Relaxation rate of a birth–death process with inflow

A count n = 0, 1, 2, … rises by one at rate b(n) = 16 (inflow) and falls by one at rate d(n) = 0.1n(n − 1) + 8n/(n + 3) (pairwise competition + Michaelis–Menten removal). Bound the generator's gap Δ, with no cut-off on n.

Bounds are rounded outwards (lower ones down, upper ones up), and the constant B in Hardy's inequality is rounded up. Percentages come from the printed bounds.

For any observable f, the differences f(n+1) − f(n) decay under a tridiagonal matrix whose row n is −d(n), a(n) = b(n) + d(n+1), −b(n+1). Constants drop out, so its lowest level is Δ. A positive trial vector with successive ratios v(n) gives Chen's Barta-type bound Δ ≥ inf κ(n), κ = a(n) − d(n)/v(n−1) − b(n+1)v(n).
With v = 1, κ = (n³ + 7n² + 12n + 120)/[5(n + 3)(n + 4)], and runs 2, 1.4, 1.2, 41/35, 43/35, 4/3, …. Its least value is at n = 3, so Δ ≥ 41/35.

From π(n+1)/π(n) = b(n)/d(n+1), the equilibrium π runs 0.000031, 0.00025, 0.0012, 0.0041, 0.011, 0.026, 0.050, 0.081, 0.113, 0.137, 0.145, 0.134, 0.110, 0.079, 0.051, 0.030, 0.015, 0.0073, 0.0031, …, with median 10. Hardy's inequality gives Δ ≥ 1/(4B), where B is the largest product of a tail's probability and the resistance Σ1/(πb) between it and the median. From the unrounded π, the largest on each side are 0.173 × 1.78 for n ≤ 7 and 0.188 × 1.47 for n ≥ 13. So Δ ≥ 1/(4 × 0.308) ≥ 0.811.

To force κ ≥ x, take p(n) = b(n+1)v(n) from the pivots p(n) = a(n) − x − b(n)d(n)/p(n−1):
n | b | d | a | p at x = 2.05, rounded down | at 2.07, up
0 | 16 | 0 | 18 | 15.95 | 15.93
1 | 16 | 2 | 19.4 | 15.34 | 15.33
2 | 16 | 3.4 | 20.6 | 15 | 14.99
3 | 16 | 4.6 | 762/35 | 14.81 | 14.8
4 | 16 | 202/35 | 23 | 14.71 | 14.7
5 | 16 | 7 | 73/3 | 14.66 | 14.65
6 | 16 | 25/3 | 25.8 | 14.65 | 14.63
7 | 16 | 9.8 | 1508/55 | 14.66 | 14.64
8 | 16 | 628/55 | 29.2 | 14.68 | 14.66
9 | 16 | 13.2 | 405/13 | 14.71 | 14.68
10 | 16 | 197/13 | 233/7 | 14.75 | 14.7
11 | 16 | 121/7 | 35.6 | 14.79 | 14.72
12 | 16 | 19.6 | 38.1 | 14.84 | 14.73
13 | 16 | 22.1 | 3467/85 | 14.91 | 14.72
14 | 16 | 2107/85 | 131/3 | 15.01 | 14.66
15 | 16 | 83/3 | 888/19 | 15.19 | 14.48
16 | 16 | 584/19 | 50 | 15.57 | 13.97
17 | 16 | 34 | 1871/35 | 16.46 | 12.45
18 | 16 | 1311/35 | 3141/55 | – | 6.902
19 | 16 | 2261/55 | 1402/23 | – | −36.41
As p(17) ≥ b(18), continue with v = 1. Then κ(18 + j) − 2.05 ≥ (4j³ + 203j² + 3181j + 14802)/[20(j + 21)(j + 22)] ≥ 0, so Δ ≥ 2.05. The pivot −36.41 shows that a finite block has a level at or below 2.07, so Δ ≤ 2.07.

The same two tests, with x optimized:
pivots kept | tail v | Δ ≥ | Δ ≤ | width over the best upper bound | seconds
3 | 1 | 1.17 | 10.2 | 438% | 0.1
7 | 1 | 1.38 | 5.06 | 179% | 0.1
10 | 1 | 1.70 | 3.40 | 83% | 0.1
14 | 1 | 1.999 | 2.34 | 17% | 0.1
17 | 1 | 2.0534 | 2.103 | 2.4% | 0.1
21 | 1 | 2.05971 | 2.06072 | 0.049% | 0.1
24 | 1 | 2.05980 | 2.05983 | 0.0015% | 0.1

So 2.05980 ≤ Δ ≤ 2.05983, a width of 0.0015% of the upper bound. Hardy reaches 39% of that bound, and v = 1 reaches 57%. The test function n has ⟨b⟩/Var n ≈ 16.0/7.57, about 1.03 times that bound (uncertified).